Rydberg blockade on a king's graph with vacancies (19 atoms), at detuning Δ = 1

19 atoms sit on a square grid of spacing 1 (dots are empty):
  1  2  .  3  4  .
  .  5  6  .  7  8
  .  9  .  .  . 10
 11 12  .  .  .  .
  .  . 13 14 15 16
  .  .  . 17 18 19
A radius of 1.6 blockades 32 pairs. No such pair may be doubly excited. In units of half the Rabi frequency, H = −Σ σˣᵢ − Δk on the allowed configurations, where k counts excited atoms and Δ = 1. Bound the lowest energy E₀.

Bounds, including those on Hψ/ψ, ⟨k⟩ and the cliques' levels, are rounded outwards (lower ones down, upper ones up). Widths come from the printed bounds.

Keeping the blockade only inside the cliques {1,2,5}, {3,4,7}, {6}, {8,10}, {9,11,12}, {13,14,17}, {15,16,18,19} enlarges the space, which can only lower the energy. Each clique is then a superatom whose drive grows as √size, with lowest level −(1 + √(1 + 4×4))/2 > −2.562, −(1 + √(1 + 4×3))/2 > −2.303, −(1 + √(1 + 4×2))/2 = −2 and −(1 + √(1 + 4×1))/2 > −1.619, so E₀ ≥ −2.562 − 4×2.303 − 2 − 1.619 = −15.393.

Off-diagonal elements are ≤ 0, so E₀ ≥ min Hψ/ψ for any ψ > 0 (Barta). The N(k) configurations with k excitations leave at most F(k) atoms free to be excited. Take ψ = 0.85ᵏ. Then Hψ/ψ (last column) is lowest for an excited set that leaves the most free:
k | N | such a set | its free atoms | F | −k/0.85 − k − 0.85F ≥
0 | 1 | {} | {1…19} | 19 | −16.15
1 | 19 | {1} | {3,4,6…19} | 16 | −15.78
2 | 139 | {4,10} | {1,2,5,6,9,11…19} | 14 | −16.26
3 | 492 | {1,4,10} | {6,9,11…19} | 11 | −15.88
4 | 871 | {1,4,6,10} | {11…19} | 9 | −16.36
5 | 725 | {1,4,6,10,11} | {13…19} | 7 | −16.84
6 | 237 | {1,4,6,10,11,13} | {15,16,18,19} | 4 | −16.46
7 | 12 | {1,4,6,10,11,13,15} | {} | 0 | −15.24
So this ψ gives E₀ ≥ −16.84. From above, ψ = 0.8ᵏ weights the rows by N×0.64ᵏ ≈ 1, 12.2, 56.9, 129, 146, 77.8, 16.3, 0.528. The unrounded weights give ⟨k⟩ ≥ 3.610, so E₀ ≤ −(1 + 2/0.8)⟨k⟩ ≤ −12.63.

Now let ψ be any function of k. Barta gives E₀ ≥ −16.37 if every ratio r(k) = ψ(k+1)/ψ(k) has F(k)r(k) ≤ 16.37 − k − k/r(k−1). Rounding each down:
  r(0) = 16.37/19 → 0.8615
  r(1) = (16.37 − 1 − 1/0.8615)/16 → 0.888
  r(2) = (16.37 − 2 − 2/0.888)/14 → 0.8655
  r(3) = (16.37 − 3 − 3/0.8655)/11 → 0.9003
  r(4) = (16.37 − 4 − 4/0.9003)/9 → 0.8807
  r(5) = (16.37 − 5 − 5/0.8807)/7 → 0.8132
  r(6) = (16.37 − 6 − 6/0.8132)/4 → 0.7479
and finally 16.37 − 7 − 7/0.7479 ≈ 0.010 ≥ 0. This is a tridiagonal eigenproblem with squared off-diagonals (k+1)F(k) = 19, 32, 42, 44, 45, 42, 28. Rayleigh's upper bound replaces F(k) by its mean (k+1)N(k+1)/N(k), giving 19, 2²×139/19 ≈ 29.3, 3²×492/139 ≈ 31.9, 4²×871/492 ≈ 28.3, 5²×725/871 ≈ 20.8, 6²×237/725 ≈ 11.8, 7²×12/237 ≈ 2.48.

Barta's and Rayleigh's bounds, each optimized separately, with parameters counted after symmetry and widths relative to the 6.195 that driving provably gains below −7:
  ψ(k), from the two tridiagonal eigenvalues (7 parameters): [−16.3689, −12.6710], 60%
  a factor per excited atom (16 parameters): [−14.6332, −13.1176], 24%
  × a function of k (22 parameters): [−14.4475, −13.1269], 21%
  × a factor per free atom (34 parameters, 0.4 s): [−13.4025, −13.1882], 3.5%
  × pair factors at distance 2 in the blockade graph (43 parameters, 0.5 s): [−13.3736, −13.1887], 3.0%
  eigenvector (all 2496 configurations): [−13.1951, −13.1950]

Eigenvectors also give E₀ ≥ −12.2038 at Δ = 0.75 and −14.296 at 1.25. By concavity in Δ, the ground state's ⟨k⟩ lies between 4(13.195 − 12.2038) = 3.9648 and 4(14.296 − 13.195) = 4.404.